⁵⁴Fe in Elliott's model with Majorana exchange and pairing: Casimir bounds

⁵⁴Fe is modelled as six protons and eight neutrons in the pf shell, a finite basis of ten oscillator orbitals, outside ⁴⁰Ca. In MeV,
H = −0.01 Q·Q − M − 0.2 P,
where Q = Σ √(16π/5) r²Y₂ is Elliott's quadrupole operator within the shell (oscillator length 1), M sums the exchange of positions over all pairs, and P is isovector pairing, which has the eigenvalue 10 on one fully coherent L = S = 0 pair. Bound the ground-state energy E.

After allowing for any numerical error, bounds are rounded outwards (lower ones down, upper ones up). Gaps come from the printed numbers.

E is at least the sum of the terms' separate minima, which group theory bounds. Q·Q = 4C − 3L(L + 1) ≤ 4C, with the SU(3) Casimir C = λ² + μ² + λμ + 3λ + 3μ. The orbital symmetry is a Young diagram of 14 boxes, with at most four columns (for the four spin–isospin states), the first two holding at least 8. Its greatest C comes from giving its rows to orbitals (n_z, n_x, n_y) in an extreme order, with λ = Σ(n_z − n_x) and μ = Σ(n_x − n_y). For [4 4 4 2],
4·(3,0,0) + 4·(2,1,0) + 4·(2,0,1) + 2·(1,2,0) = (30, 8, 4), so (λ, μ) = (22, 4) and C = 666.
Another order gives 4·(3,0,0) + 4·(2,1,0) + 4·(1,2,0) + 2·(2,0,1) = (28, 12, 2), so (λ, μ) = (16, 10) and C = 594.
Another order gives 4·(3,0,0) + 4·(2,1,0) + 4·(1,2,0) + 2·(0,3,0) = (24, 18, 0), so (λ, μ) = (6, 18) and C = 540.
M is fixed by the diagram, as pairs in a row minus pairs in a column: 19 − 18 = 1.
The best eight of the 40 diagrams are:
diagram | quanta | (λ, μ) | C | M | −0.04 C − M
[4 4 4 2] | (30, 8, 4) | (22, 4) | 666 | 1 | −27.64
[4 4 4 1 1] | 4·(3,0,0) + 4·(2,1,0) + 4·(2,0,1) + (1,2,0) + (1,1,1) = (30, 7, 5) | (23, 2) | 654 | −1 | −25.16
[4 4 3 3] | 4·(3,0,0) + 4·(2,1,0) + 3·(2,0,1) + 3·(1,2,0) = (29, 10, 3) | (19, 7) | 621 | −1 | −23.84
[4 4 3 2 1] | 4·(3,0,0) + 4·(2,1,0) + 3·(2,0,1) + 2·(1,2,0) + (1,1,1) = (29, 9, 4) | (20, 5) | 600 | −4 | −20
[4 4 3 1 1 1] | 4·(3,0,0) + 4·(2,1,0) + 3·(2,0,1) + (1,2,0) + (1,1,1) + (1,0,2) = (29, 7, 6) | (22, 1) | 576 | −7 | −16.04
[4 4 2 2 2] | 4·(3,0,0) + 4·(2,1,0) + 2·(2,0,1) + 2·(1,2,0) + 2·(1,1,1) = (28, 10, 4) | (18, 6) | 540 | −7 | −14.6
[4 3 3 3 1] | 4·(3,0,0) + 3·(2,1,0) + 3·(2,0,1) + 3·(1,2,0) + (1,1,1) = (28, 10, 4) | (18, 6) | 540 | −7 | −14.6
[4 4 2 2 1 1] | 4·(3,0,0) + 4·(2,1,0) + 2·(2,0,1) + 2·(1,2,0) + (1,1,1) + (1,0,2) = (28, 9, 5) | (19, 4) | 522 | −9 | −11.88

The SO(5) quasi-spin Casimir gives P = (14 − v)(32 − v)/8 + [t(t + 1) − T(T + 1)]/2, when v nucleons of isospin t are unpaired. For T ≥ 1, its greatest values are 55 at (v, t, T) = (0, 0, 1), 50 at (0, 0, 3), 45 at (2, 1, 1), 43 at (2, 1, 2) and 42 at (2, 0, 2). Together, E ≥ −27.64 − 0.2·55 = −38.64 MeV.

The density-matrix conditions DQG (⟨O†O⟩ ≥ 0 for O quadratic in the nucleon operators) and T1, T2 (⟨O†O + OO†⟩ ≥ 0 for cubic O), averaged over isospin with ⟨T²⟩ ≥ 2, treat the terms together. The caps Q·Q ≤ 2664, M ≤ 1 and P ≤ 55 can be added to them. Gaps to the best upper bound are shares of the quadrupole energy's cap, 26.64 MeV, and the relaxations' means are uncertified.
method | bound | gap | ⟨Q·Q⟩ | ⟨M⟩ | ⟨P⟩ | time
separate minima | ≥ −38.64 | 39% | – | – | – | –
DQG | ≥ −51.53 | 88% | 3862.63 | 2.49 | 52.04 | 0.2 s
DQG, caps | ≥ −38.64 | 39% | 2664.00 | 1.00 | 55.00 | 0.2 s
DQG, T1, T2 | ≥ −35.22 | 27% | 2794.42 | 1.97 | 26.53 | 27 s
DQG, T1, T2, caps | ≥ −34.22 | 23% | 2664.00 | 1.00 | 32.90 | 34 s
Hartree–Fock | ≤ −28.12 | – | 2512.67 | 1.00 | 10.00 | 0.3 s

The DQG optimum exceeds Q·Q's cap by 1198.63 and M's cap by 1.49. Adding one cap alone raises its bound to −40.15 for Q·Q and −49.83 for M, and the other changes nothing to these digits. With T1 and T2, the optimum exceeds Q·Q's cap by 130.42 and M's cap by 0.97. In the best trial state, the terms fall short of their caps by 0.01·(2664 − 2512.67) ≈ 1.51 MeV (Q·Q), 1·(1 − 1.00) ≈ 0 MeV (M) and 0.2·(55 − 10.00) ≈ 9.00 MeV (P). In all, −34.22 ≤ E ≤ −28.12 MeV, with the lower bound from the row for DQG, T1, T2 and caps, whose own certificate isn't printed. Since no other term can pass its cap, the ground state has ⟨Q·Q⟩ ≥ (28.12 − 1·1 − 0.2·55)/0.01 ≥ 1612.